Effective mass along ∇z from the ground state's density, in a hexagonal lattice with space group P6₃mc

In the infinite continuum, H = −∇² + (∇²√ρ)/√ρ has ground state √ρ, where

ρ = 1 − 0.3 C₁ − 0.15 C₂
C₁ = [sin x − sin y − sin(x − y)] sin z
C₂ = [cos x + cos y + cos(x − y)] sin 2z

The coordinates are the phases of the reciprocal basis vectors, in which ∇² = ∂x² + ∂x∂y + ∂y² + 0.25∂z². For small k along ∇z the lowest band is φ|k|². Bound φ = m/m*, which is also a mean-field condensate's superfluid fraction at this density.

Bounds are rounded outwards (lower ones down, upper ones up). Percentages come from the printed numbers.

For periodic u, the state √ρ exp(iκ(z + u)) has energy κ²J, where J = ⟨ρ|∇(z + u)|²⟩ is a mean over the cell. The best u is exact to order κ², so φ = min J/0.25. Subdividing the cell proves 0.12 ≤ ρ ≤ 1.88, so φ ≥ 0.12. By Cauchy–Schwarz, any conserved current also gives a lower bound. A uniform one gives φ ≥ 1/⟨1/ρ⟩ ≥ 0.88, and straight streamlines (Leggett) the mean of each line's harmonic mean, φ ≥ 0.89. At fixed z, ρ averages to 1, so no u(z) improves on φ ≤ 1.

Any u has a residual r = ∇·ρ∇(z + u), and correcting it would lower J by exactly ⟨r (−∇·ρ∇)⁻¹ r⟩. Replacing ρ there by its extremes puts the minimum between J − R/0.12 and J − R/1.88, where R = ⟨r (−∇²)⁻¹ r⟩. These 14 waves are needed, with −∇²f = tf:

wave | t | mean square
f₁ = [sin x − sin y − sin(x − y)] cos z | 1.25 | 3/4
f₂ = [cos x + cos y + cos(x − y)] cos 2z | 2 | 3/4
f₃ = sin 2z | 1 | 1/2
f₄ = [sin x − sin y − sin(x − y)] sin z | 1.25 | 3/4
f₅ = [cos x + cos y + cos(x − y)] sin 2z | 2 | 3/4
f₆ = [sin x − sin y − sin(x − y)] sin 3z | 3.25 | 3/4
f₇ = [cos(2x − y) + cos(x − 2y) + cos(x + y)] sin 2z | 4 | 3/4
f₈ = sin 4z | 4 | 1/2
f₉ = [sin 2x − sin 2y − sin(2x − 2y)] sin z | 4.25 | 3/4
f₁₀ = [cos 2x + cos 2y + cos(2x − 2y)] sin 2z | 5 | 3/4
f₁₁ = [cos x + cos y + cos(x − y)] sin 4z | 5 | 3/4
f₁₂ = [sin 2x − sin 2y − sin(2x − 2y)] sin 3z | 6.25 | 3/4
f₁₃ = [cos(2x − y) + cos(x − 2y) + cos(x + y)] sin 4z | 7 | 3/4
f₁₄ = [cos 2x + cos 2y + cos(2x − 2y)] sin 4z | 8 | 3/4

∇z·∇C₁ = 0.25 f₁ and ∇z·∇C₂ = 0.5 f₂. So u = 0 has r = −0.075 f₁ − 0.075 f₂ and R = 0.075²×(3/4)/1.25 + 0.075²×(3/4)/2 ≈ 0.005484, giving 0.817 ≤ φ ≤ 0.989, which gains nothing from below. Next vary u in f₁ and f₂.

−∇·(C₁∇f₁) = (3/8) f₃ − (1/2) f₅ + f₇ − (5/8) f₁₀
−∇·(C₂∇f₁) = −(1/8) f₄ − (5/8) f₆ + (7/16) f₉ + (11/16) f₁₂
−∇·(C₁∇f₂) = (1/2) f₄ − f₆ − (5/8) f₉ + (7/8) f₁₂
−∇·(C₂∇f₂) = (3/2) f₈ + (5/4) f₁₁ + (7/4) f₁₃ + f₁₄

With coefficients c₁ and c₂, J = 0.25 + 0.1125 c₁ + 0.1125 c₂ + 0.9375 c₁² + 1.5 c₂². Near its minimum, u = −0.06 f₁ − 0.037 f₂ has J ≈ 0.244516 and
r = −0.001 f₂ − 0.00675 f₃ − 0.004425 f₄ + 0.009 f₅ + 0.016725 f₆ − 0.018 f₇ − 0.008325 f₈ + 0.003 f₉ + 0.01125 f₁₀ − 0.0069375 f₁₁ − 0.0159 f₁₂ − 0.0097125 f₁₃ − 0.00555 f₁₄.
Then R ≈ 0.0002704 (its largest parts being 24% from f₆, 22% from f₇ and 11% from f₅), so 0.9690 ≤ φ ≤ 0.9775. The best u has the symmetry of ∇z·∇ρ, and all such waves up to a cutoff give:

symmetrized waves in u | J/0.25 ≤ | φ ≥ | φ ≤ | width/(1 − φ) | time
7 with t ≤ 2 | 0.9778 | 0.9706 | 0.9774 | 29% | 0.1 s
17 with t ≤ 4.25 | 0.9772 | 0.9740 | 0.9770 | 13% | 1 ms
41 with t ≤ 9.25 | 0.97672 | 0.97649 | 0.97671 | 0.94% | 7 ms
92 with t ≤ 18 | 0.976679 | 0.976657 | 0.976677 | 0.086% | 2 ms
206 with t ≤ 32 | 0.9766735 | 0.9766720 | 0.9766734 | 0.0060% | 14 ms
455 with t ≤ 58 | 0.97667308 | 0.97667302 | 0.97667308 | 0.00026% | 42 ms

So 1.02388406 ≤ m*/m ≤ 1.02388413. Second order in ρ − 1 gives 1 − 0.005484/0.25, which is provably too high, by about 6.0% of 1 − φ. Along ∇x, φ lies in [0.9664, 0.9665], so that direction is heavier.

Changing the modulation gives:

ρ | second order | certified φ
1 − 0.15 C₁ − 0.075 C₂ | 0.9945 | [0.9944, 0.9945]
1 − 0.15 C₂ | 0.9916 | [0.9914, 0.9915]
1 − 0.3 C₁ | 0.9865 | [0.9858, 0.9859]